Confining the equilibrium size of ¹A₁ in two electrons on four charges 1/2 (triangle with a long tail)

Two electrons move in the continuum around fixed point charges: X(1), X(2) and X(3) form an equilateral triangle of side R, and X(4) is a distance 2R beyond X(3), on the line from the triangle's centre. In atomic units Ĥ = h₁ + h₂ + 1/r₁₂ + C/R, with h = −∇²/2 − (1/2)/r_X(1) − (1/2)/r_X(2) − (1/2)/r_X(3) − (1/2)/r_X(4). Here C/R is the centres' exact repulsion, so C is 3·(1/4)/1 + (1/4)/2 + 2·(1/4)/2.909 ≈ 1.047. The point group is C2v, with X(1) at (0, 0.50, −0.93)R, X(2) at (0, −0.50, −0.93)R, X(3) at (0, 0, −0.07)R and X(4) at (0, 0, 1.93)R. E(R) is the lowest level in ¹A₁ (totally symmetric). Where is its minimum, with the shape held fixed?

Bounds are rounded outwards (lower ones down, upper ones up), C is rounded down in the bound for small R, and each chord's constant term comes from its rounded slope. Gaps and percentages come from the printed numbers, and the gaps are rounded up.

At each size, h is replaced by certified lower bounds on its levels, and 1/r₁₂ by the smaller (Q r₁₂ Q)⁻¹ on a set Q of orbital pairs. That is Bazley's lower bound on E, and it also gives a ρ below the next level. A normalized ψ of K correlated Gaussians gives the upper bound λ, with residual r = (Ĥ − λ)ψ. For a shift c that makes Ĥ + c positive, (Ĥ − E)(Ĥ − ρ)/(Ĥ + c) ≥ 0. This weighted form of Temple's inequality puts E within the gap μ(ρ + c)/(ρ − λ) of λ, for a certified μ ≥ ⟨r|(Ĥ + c)⁻¹|r⟩, rounded up far enough to cover the rounding of λ. An uncertified scan with a small basis locates the well and guides the choice of sizes. At R = 1.61, where ρ = −0.364 and c = 1.84:

K | λ | weighted gap
8 | −0.5273 | 0.00999·1.476/0.1633 ≤ 0.0903
16 | −0.5310 | 0.00261·1.476/0.1670 ≤ 0.0231
32 | −0.53192 | 0.000527·1.476/0.16792 ≤ 0.00464
64 | −0.532097 | 6.83×10⁻⁵·1.476/0.168097 ≤ 0.000600
128 | −0.5321203 | 6.91×10⁻⁶·1.476/0.1681203 ≤ 0.0000607
256 | −0.53212247 | 9.04×10⁻⁷·1.476/0.16812247 ≤ 0.00000794

The well's lowest upper bound is U = −0.53212247, at R = 1.61. Other sizes, each with its own c, can do with fewer Gaussians where they lie well above that:

R | Bazley | ρ | K | λ | weighted gap | best lower bound L | seconds
0.5 | 0.0624 | 0.543 | 8 | 0.0904 | 0.0115·3.35/0.4526 ≤ 0.0852 | 0.0624 | 9.3
1.1 | −0.5064 | −0.220 | 32 | −0.48952 | 0.000489·1.899/0.26952 ≤ 0.00345 | −0.49297 | 9.2
1.47 | −0.5414 | −0.339 | 128 | −0.5300016 | 7.31×10⁻⁶·1.559/0.1910016 ≤ 0.0000597 | −0.5300613 | 23
1.575 | −0.5429 | −0.359 | 256 | −0.53198757 | 8.88×10⁻⁷·1.487/0.17298757 ≤ 0.00000764 | −0.53199521 | 86
1.6 | −0.5428 | −0.363 | 256 | −0.5321073 | 1.22×10⁻⁶·1.473/0.1691073 ≤ 0.0000107 | −0.5321180 | 61
1.61 | −0.5428 | −0.364 | 256 | −0.53212247 | 9.04×10⁻⁷·1.476/0.16812247 ≤ 0.00000794 | −0.53213041 | 72
1.627 | −0.5427 | −0.367 | 256 | −0.53210695 | 8.94×10⁻⁷·1.46/0.16510695 ≤ 0.00000791 | −0.53211486 | 86
1.66 | −0.5425 | −0.372 | 256 | −0.53193767 | 8.39×10⁻⁷·1.448/0.15993767 ≤ 0.00000760 | −0.53194527 | 75
1.8 | −0.5396 | −0.388 | 128 | −0.5295107 | 8.45×10⁻⁶·1.361/0.1415107 ≤ 0.0000813 | −0.5295920 | 23
2.5 | −0.5052 | −0.417 | 64 | −0.49775 | 8.00×10⁻⁵·1.115/0.08075 ≤ 0.00111 | −0.49886 | 9.5
5.5 | −0.3710 | −0.360 | 8 | −0.3658 | 0.00578·0.69/0.0058 ≤ 0.6877 | −0.3710 | 6.4
12 | −0.2882 | −0.287 | 8 | −0.2847 | no bound | −0.2882 | 17

Scaling lengths by R turns R²Ĥ into a kinetic energy plus R times a fixed potential, so R²E is concave and lies above its chords. Between sizes a and b, R²(E − U) is therefore at least its own chord less |U|(R − a)(b − R). Give each size with L > U the reach w = R√((L − U)/|U|), rounded down. By Cauchy–Schwarz, E stays above U between two sizes whose reaches add up to more than the step between them:

R | L − U | w | w + next w, against the step
0.5 | 0.59452247 | 0.528 | 0.826 > 0.6
1.1 | 0.03915247 | 0.298 | 0.3894 > 0.37
1.47 | 0.00206117 | 0.0914 | 0.1157 > 0.105
1.575 | 0.00012726 | 0.0243 | 0.02893 > 0.025
1.6 | 0.00000447 | 0.00463 | —
1.61 | −0.00000794 | no reach | —
1.627 | 0.00000761 | 0.00615 | 0.03635 > 0.033
1.66 | 0.00017720 | 0.0302 | 0.1542 > 0.14
1.8 | 0.00253047 | 0.124 | 0.749 > 0.7
2.5 | 0.03326247 | 0.625 | 3.645 > 3
5.5 | 0.16112247 | 3.02 | 11.14 > 6.5
12 | 0.24392247 | 8.12 | —

For small R, uniting the centres and dropping the electrons' repulsion (1s², charge 2) gives E ≥ −4 + 1.0468/R, which is at least −0.52 up to R = 0.3. Its reach there is 0.0452, and 0.5732 > 0.2 joins it to R = 0.5. For large R, the lowest level of h is above −0.2330 at R = 12 and never falls on stretching (Lieb and Simon), so from there on E ≥ −0.4660 > U. Over all R, then, E is lowest between R = 1.6 and 1.627 (±0.84%). The chords there, rounded down to R²E ≥ 1.37588284 − 1.71131558R and 1.39000129 − 1.72008480R, keep E above −0.5321313 and −0.5321384, so that minimum is in [−0.5321384, −0.53212247]. The minimum is between 0.28212247 and 0.2821384 below separated centres with one 1s electron on a charge 1/2 and one 1s electron on another charge 1/2 (−1/8 − 1/8 = −0.25), a depth known to ±0.0028%. Other ways of breaking up, or of changing shape, may lie lower. Bazley's bounds alone first exceed U at R = 1.1 and 2.5, going outwards.